The lowest Pᵉ level of four bosons on a centre of charge 18, by projecting the repulsion

Four identical spinless bosons of unit mass and charge −1 move around a fixed charge Z = 18. In the continuum and in atomic units, H = Σᵢ(pᵢ²/2 − 18/rᵢ) + Σᵢ<ⱼ 1/rᵢⱼ. The sector Pᵉ has L = 1 and even parity, with multiplets at E₁ ≤ E₂ ≤ …. Enclose E₁.

Bounds and ranges are rounded outwards (lower ends down, upper ends up), with the blocks' levels rounded down. The shares kept and each step's gap come from the printed numbers.

Without repulsion the orbitals lie at −162/n², and Pᵉ begins with 1s²2p3p at −382.5; 1s²2p4p at −374.625. So E₁ ≥ −382.5. As Z → ∞ the lowest level becomes 1s²2p3p. The hydrogenic Slater integrals of 1s²2p3p, in units of Z, are F⁰ = 5/8 for 1s²; F⁰ = 59/243, G¹ = 112/2187 for 1s2p; F⁰ = 1783/16384, G¹ = 891/65536 for 1s3p; F⁰ = 36697/390625, F² = 2022/78125, G⁰ = 96768/9765625, G² = 110592/9765625 for 2p3p.

For a projector P on pair functions, Cauchy–Schwarz gives 1/r₁₂ ≥ P(P r₁₂ P)⁻¹P (Bazley). With a single function this replaces ⟨1/r₁₂⟩ by 1/⟨r₁₂⟩. At Z = 18 the six pairs of 1s²2p3p Pᵉ are:
pair | number | ⟨1/r₁₂⟩ | ⟨r₁₂⟩ | share kept
1s² S | 1 | F⁰ = 11.25 | 0.1215 | 73%
1s2p P° | 2 | F⁰ + G¹/3 = 4.678 | 0.2838 | 75%
1s3p P° | 2 | F⁰ + G¹/3 = 2.040 | 0.6990 | 70%
2p3p Pᵉ | 1 | F⁰ − F²/5 − G⁰ + G²/5 = 1.460 | 0.7661 | 89%
Summed over pairs, that keeps 19.4 of a repulsion of 26.1.

Let P cover all pairs from 1s, 2p–3p, so that a boson outside this set feels no repulsion. Lower all omitted orbitals of each l to the first of them, written for instance ≥4p (Fox). This comparison Hamiltonian splits into blocks. The inner block, with all four in the set, has four states, starting at −362.504. The others have infinitely degenerate levels. Here are the lowest few, one for each symmetry of the core, which is named by its largest component:
1s²2p P° + ≥4p: −348.878 − 162/16 ≥ −359.003
1s² S + ≥3d, ≥3d: −315.726 − 162/9 − 162/9 ≥ −351.726
No such block undercuts −362.504, so E₁ ≥ −362.504.

Next we add hydrogenic shells or compact orbitals r^(l+j) exp(−36r), j = 0, 1, …, whose one-boson levels are also replaced by lower bounds. Compact (1,1) means one s and one p in all. At each step E₁ lies above the lesser of the two block columns, and below full CI in the same orbitals, all verified in interval arithmetic. Gaps are relative to 25.041, the best CI energy's rise above −382.5, and times leave out the integrals and the other moves.
step | added | states | inner block's lowest level | lowest other block | CI | gap | seconds | other moves tried, and their gaps
1 | 1s, 2p–3p | 4 | −362.504 | P° + ≥4p at −359.003 | −356.356 | 25% | 0.09 | –
2 | compact (1,1) | 27 | −360.051 | P° + ≥4p at −356.620 | −356.482 | 14% | 0.05 | 4p: 21%
3 | compact (2,2,1) | 166 | −359.063 | P° + ≥4p at −355.751 | −356.686 | 9.5% | 0.1 | 4p: 11%
4 | 4p | 320 | −358.826 | P° + ≥5p at −352.044 | −357.197 | 6.5% | 0.3 | compact (3,3,2,1): 6.8%; 3d: 9.4%
5 | compact (3,3,2,1) | 1401 | −358.342 | P° + ≥5p at −351.665 | −357.306 | 4.1% | 0.5 | 5p: 5.9%; 3d: 6.4%
6 | compact (5,4,3,2) | 4812 | −358.109 | P° + ≥5p at −351.500 | −357.378 | 2.9% | 1.1 | 5p: 3.6%; 3d: 4.0%
7 | compact (7,6,5,4,3) | 40692 | −357.862 | P° + ≥5p at −351.339 | −357.459 | 1.6% | 11 | 5p: 2.5%; 3d: 2.8%
Thus −357.862 ≤ E₁ ≤ −357.459, from step 7.

These diagnostics are uncertified, and use unrounded values. The last CI state's repulsion of 23.9 comes mainly from the pair symmetries below. The fourth column is the share that the projection misses in each step's own CI state. The last is how far the lowest inner level, whichever state that then is, falls if this symmetry's repulsion is dropped.
symmetry | pairs | repulsion | missed at steps 1–7 | fall
P° | 4.00 | 11.7 | 22%, 14%, 6.6%, 4.7%, 2.3%, 1.5%, 0.74% | 12.3
S | 1.00 | 10.9 | 26%, 6.5%, 3.3%, 3.3%, 2.4%, 1.9%, 1.3% | 11.0
Pᵉ | 1.00 | 1.26 | 11%, 9.5%, 7.9%, 3.7%, 3.4%, 3.1%, 2.6% | 1.24
In all 0.26 is missed, 55% of it in S pairs, against a last gap of 0.403. Traces aside, the CI state (in brackets, the inner block's) has 2.000 (2.000) s and 2.000 (2.000) p bosons, and in unscreened orbitals it includes 92.7% (92.8%) 1s²2p3p, 5.9% (4.3%) 1s²2p4p and 0.53% (0.44%) 1s²3p4p.

A core with L = 0 and even parity can't couple with a free boson to Pᵉ. The Pᵉ continuum starts at the lowest P° level of three bosons, which a separate calculation puts in [−344.65, −344.64]. So E₁ is bound by 12.80 to 13.23. With the inner block's next level in place of its lowest, the lower bound on E₂ first clears −357.459 at step 2, with −356.620, and reaches −352.227 at step 7, which proves E₂ − E₁ ≥ 5.232.

Beyond first order, Δ = E₁ + (85/72)Z² − 1.45258Z lies in [−1.509, −1.105]. Projection and CI at other charges give:
Z = 6 (1s, 2p–5p, 3d + 25 compact): E₁ in [−35.006, −34.941], Δ in [−1.222, −1.156]
Z = 10 (1s, 2p–4p, 3d + 25 compact): E₁ in [−104.844, −104.670], Δ in [−1.315, −1.140]